Quantum Max Cut on a polyhedron of 12 triangles and 3 quadrilaterals, with weights

On 11 qubits, hᵢⱼ = (1 − SWAPᵢⱼ)/2 projects on a singlet. Bound the top eigenvalue λ of Σ w hᵢⱼ over the 24 edges:
w = 2 on 2–4, 2–6, 3–4, 3–8, 4–5, 4–11, 5–6, 6–7, 6–9, 7–8, 8–9, 8–11
w = 1 on 1–2, 1–3, 1–7, 2–3, 2–7, 3–7, 5–9, 5–10, 5–11, 9–10, 9–11, 10–11

Bounds are rounded outwards (lower ones down, upper ones up). Percentages come from the printed bounds, and the share of λ that the matching achieves is rounded down.

Any state's score bounds λ from below. A maximum cut, {1,4,6,8,10} | {2,3,5,7,9,11}, misses 2–3, 2–7, 3–7, 5–9, 5–11, 9–11, and scores 30/2 as a product state. Singlets on the matching 1–2, 3–4, 5–6, 8–9, 10–11 leave 1/4 on the other edges, and score 8 + 28/4 = 15.

From above, a star of d edges has Σh ≤ (d+1)/2, so the positive parts of 2⟨h⟩ − 1 form a fractional matching. Its dual, yᵢ + yⱼ ≥ w with y = 3/2 on {4,6,8} and 1/2 on {1,2,3,5,7,9,10,11}, gives λ ≤ (36 + 8.5)/2 = 22.25.

Squares of Hermitian operators are nonnegative, and expand by h² = h and {hᵢⱼ, hᵢₖ} = (hᵢⱼ + hᵢₖ − hⱼₖ)/2. Images are under the 12 symmetries generated by (3 7)(4 6)(9 11), (2 3)(5 11)(6 8) and (1 10)(2 5)(3 11)(7 9).
  (5 − 3(h₁,₂ + h₁,₃ + h₁,₇))² = 25 − 12(h₁,₂ + h₁,₃ + h₁,₇) − 4.5(h₂,₃ + h₂,₇ + h₃,₇), weight 11, 2 images
  (7 − 3(h₂,₄ + h₃,₄ + h₄,₅ + h₄,₁₁))² = 49 − 19.5(h₂,₄ + h₃,₄ + h₄,₅ + h₄,₁₁) − 4.5(h₂,₃ + h₂,₅ + h₂,₁₁ + h₃,₅ + h₃,₁₁ + h₅,₁₁), weight 12, 3 images
  (3 − 2(h₂,₃ + h₂,₄ + h₃,₄))² = 9 − 6(h₂,₃ + h₂,₄ + h₃,₄), weight 5, 6 images
The weighted sum is ≥ 0, with constant 2×11×25 + 3×12×49 + 6×5×9 = 2584. Dropping non-edges, each coefficient of −h should reach 132w:
  1–2, 1–3, 1–7, 5–10, 9–10, 10–11: 11×12 = 132
  2–3, 2–7, 3–7, 5–9, 5–11, 9–11: 11×4.5 + 12×4.5 + 5×6 = 133.5
  12 edges like 2–4: 12×19.5 + 5×6 = 264
So λ ≤ 2584/132 < 19.5758.

Diagonalization certifies 18.64687 ≤ λ ≤ 18.64688. Measured from the lower end, the stars are 19% off and these squares 5.0%. At level k of a hierarchy, a semidefinite program finds the best sum of squares of degree-k polynomials in Paulis or swaps:
  Pauli level 1 (10 moments): λ ≤ 27.0001, 45% off
  swap level 1 (116 moments): λ ≤ 18.8115, 0.88% off
  Pauli level 2 (116 moments, 0.1 s): λ ≤ 18.7733, 0.68% off
  swap level 1 plus products of two edges (675 moments, 3 s): λ ≤ 18.64688, <0.001% off

Uncertified ⟨h⟩ at swap level 1 (in brackets, the top eigenstate), for one edge of each symmetry class: 0.63 (0.63) on 1–2, 0.08 (0.04) on 2–3, 0.60 (0.61) on 2–4. The relaxation puts 17.592 on the 55 pairs within {1…11}, where a total spin ≥ 1/2 allows (11 − 1)(11 + 3)/8 = 17.5. That constraint alone gives 18.8040, closing 5% of the gap.

Total spin 11/2 scores 0. For each lower total spin S, the top eigenvalue, and its bound from swap level 1 with ⟨hS²⟩ = S(S+1)⟨h⟩ imposed:
  S = 9/2, irrep [10,1], dimension 11 − 1 = 10: x/2 ≈ 6.236, where x² − 16x + 44 = 0; bound 6.303
  S = 7/2, irrep [9,2], dimension 55 − 11 = 44: 11.741; bound 11.996
  S = 5/2, irrep [8,3], dimension 165 − 55 = 110: 15.562; bound 15.784
  S = 3/2, irrep [7,4], dimension 330 − 165 = 165: 17.426; bound 17.707
  S = 1/2, irrep [6,5], dimension 462 − 330 = 132: 18.647; bound 18.804
Only S = 1/2 has a bound reaching λ.

By the printed squares alone, the matching achieves 15/19.5758 ≥ 76.6% of λ.